Barta's bound for the XY model on a gyroelongated triangular bicupola

For 18 spins 1/2, H = Σ (−SᵢˣSⱼˣ − SᵢʸSⱼʸ) over 42 bonds: the path 1–2–…–12, 1–6, 1–7, 1–8, 1–13, 2–8, 2–9, 2–13, 3–9, 3–10, 3–14, 4–10, 4–11, 4–14, 5–11, 5–12, 5–15, 6–12, 6–15, 7–12, 7–16, 8–16, 9–17, 10–17, 11–18, 12–18, 13–14, 13–15, 14–15, 16–17, 16–18, 17–18. Bound the lowest energy E with total Sᶻ = 0, and the step from E to the lowest energy with Sᶻ = 1.

Bounds are rounded outwards (lower ones down, upper ones up) unless marked “about”, and the stars' minima are rounded down. Errors and the step's range come from the printed bounds.

Every exchange element is −1/2, though the graph has odd loops, so E ≥ min Hψ/ψ for any ψ > 0 on the 48,620 configurations with 9 spins down. If a counts antiparallel bonds, ψ = 1 has Hψ/ψ = −0.5a. As a is at most 30 and averages 42×2×9×9/(18×17) = 378/17, −15 ≤ E ≤ −11.117.

Take ψ = tᵃ with t = 1.11. Exchanging an antiparallel bond's spins adds −½t^(the change in a) to the diagonal energy. The worst configuration at each a:
a | configurations | down spins of the worst | Hψ/ψ
30 | 30 | {1,2,9,10,11,12,14,15,16} | −½(3 + 6t⁻¹ + 10t⁻² + 4t⁻³ + 5t⁻⁴ + 2t⁻⁵) ≥ −11.964
29 | 132 | {1,2,5,6,9,10,11,14,16} | −½(t + 5 + 6t⁻¹ + 10t⁻² + t⁻³ + 3t⁻⁴ + 3t⁻⁵) ≥ −12.060
28 | 948 | {6,8…14,16} | −½(9 + 8t⁻¹ + 8t⁻² + 2t⁻³ + t⁻⁴) ≥ −12.411
27 | 1740 | {1,2,3,5,7,10,11,15,16} | −½(3t + 9 + 2t⁻¹ + 11t⁻² + 2t⁻³) ≥ −12.262
26 | 3468 | {2,3,7,10,11,12,13,15,16} | −½(2t + 16 + 6t⁻¹ + 2t⁻²) ≥ −12.625
25 | 4800 | {5,7…14} | −½(2t³ + t² + 4t + 9 + 4t⁻¹ + 4t⁻² + t⁻³) ≥ −12.495
24 | 5776 | {7…15} | −½(12t + 12) ≥ −12.660
23 | 6912 | {1,2,4,5,8,10,11,15,16} | −½(2t⁴ + 2t³ + 4t² + t + 9 + 4t⁻¹ + t⁻²) ≥ −12.613
22 | 6588 | {1,4,7,8,10,11,14,15,16} | −½(3t⁴ + 8t² + 3t + 4 + 3t⁻¹ + t⁻²) ≥ −12.628
21 | 5384 | {1,2,4,5,8,10,11,13,16} | −½(2t⁴ + 2t³ + 10t² + 2t + 4 + t⁻¹) ≥ −12.607
20 | 4368 | {1,4,7,8,10,11,13,14,16} | −½(5t⁴ + 10t² + 4t + 1) ≥ −12.676
19 | 3384 | {1,3,4,6,7,8,10,14,16} | −½(t⁶ + 3t⁴ + t³ + 11t² + 2t + 1) ≥ −12.283
18 | 2148 | {3…8,14,15,16} | −½(7t⁴ + 10t² + 1) ≥ −11.974
17 | 1296 | {1,2,3,4,6,7,8,14,16} | −½(t⁶ + 5t⁴ + t³ + 7t² + 2t + 1) ≥ −11.337
16 | 768 | {1,4…8,14,15,16} | −½(t⁶ + 8t⁴ + t³ + 4t² + t + 1) ≥ −11.211
15 | 432 | {1…5,8,9,10,11} | −½(7t⁵ + 2t⁴ + t³ + 4t² + t) ≥ −11.119
14 | 246 | {1,2,3,4,7,8,13,14,16} | −½(2t⁶ + 10t⁴ + 2t²) ≥ −10.693
13 | 108 | {1,2,3,4,7,8,9,13,14} | −½(t⁶ + 2t⁵ + 6t⁴ + 2t² + t + 1) ≥ −9.462
12 | 80 | {1,2,5,6,7,8,13,15,16} | −½(2t⁶ + 9t⁴ + 1) ≥ −9.202
11 | 12 | {1,2,3,4,8,9,10,13,14} | −½(2t⁶ + 2t⁵ + 6t⁴ + t³) ≥ −8.794
So E ≥ −12.676. Raising t worsens the row a = 20, and lowering it a = 26. Numerically, those values of a hold 3.4% and 15% of the true state's weight.

For comparison, a star of d bonds with Sᶻ = m has its lowest level at −Δ/4 − ½√((d+1)²/4 + (Δ² − 1)m²) if |m| ≤ (d − 1)/2, where Δ = 0 is the zz coupling. Its polarized states, at Δd/4, lie higher. H is half the sum of the stars of 4 and 5 bonds around every site, with the minima −½√(2.5² − 1×0.5²) and −6/4, so E ≥ ½(−6×1.225 − 12×1.5) = −12.675.

The eigenvector certifies −11.70591 ≤ E ≤ −11.70590. Barta's and Rayleigh's bounds, each optimized, with parameters counted after symmetry and errors relative to that upper end:
  tᵃ (1 parameter, 0.1 s): −12.636 (7.9%) and −11.650 (0.48%)
  a factor per bond (8 parameters, 0.2 s): −12.487 (6.7%) and −11.656 (0.43%)
  + pairs at distance 2 (20 parameters, 0.6 s): −11.942 (2.0%) and −11.7035 (0.021%)
  + all pairs (27 parameters, 0.7 s): −11.845 (1.2%) and −11.70509 (0.0069%)
Rayleigh's best t is about 1.140, and at its unrounded value Barta's bound is about −13.5.

With 8 spins down, such functions give [−11.718, −11.5554]. So by them alone the step lies between −11.718 + 11.70509 = −0.01291 and −11.5554 + 11.845 = 0.2896, which doesn't even show its sign. That sector's eigenvector certifies [−11.55647, −11.55646], and the two eigenvectors narrow the difference to [0.14943, 0.14945].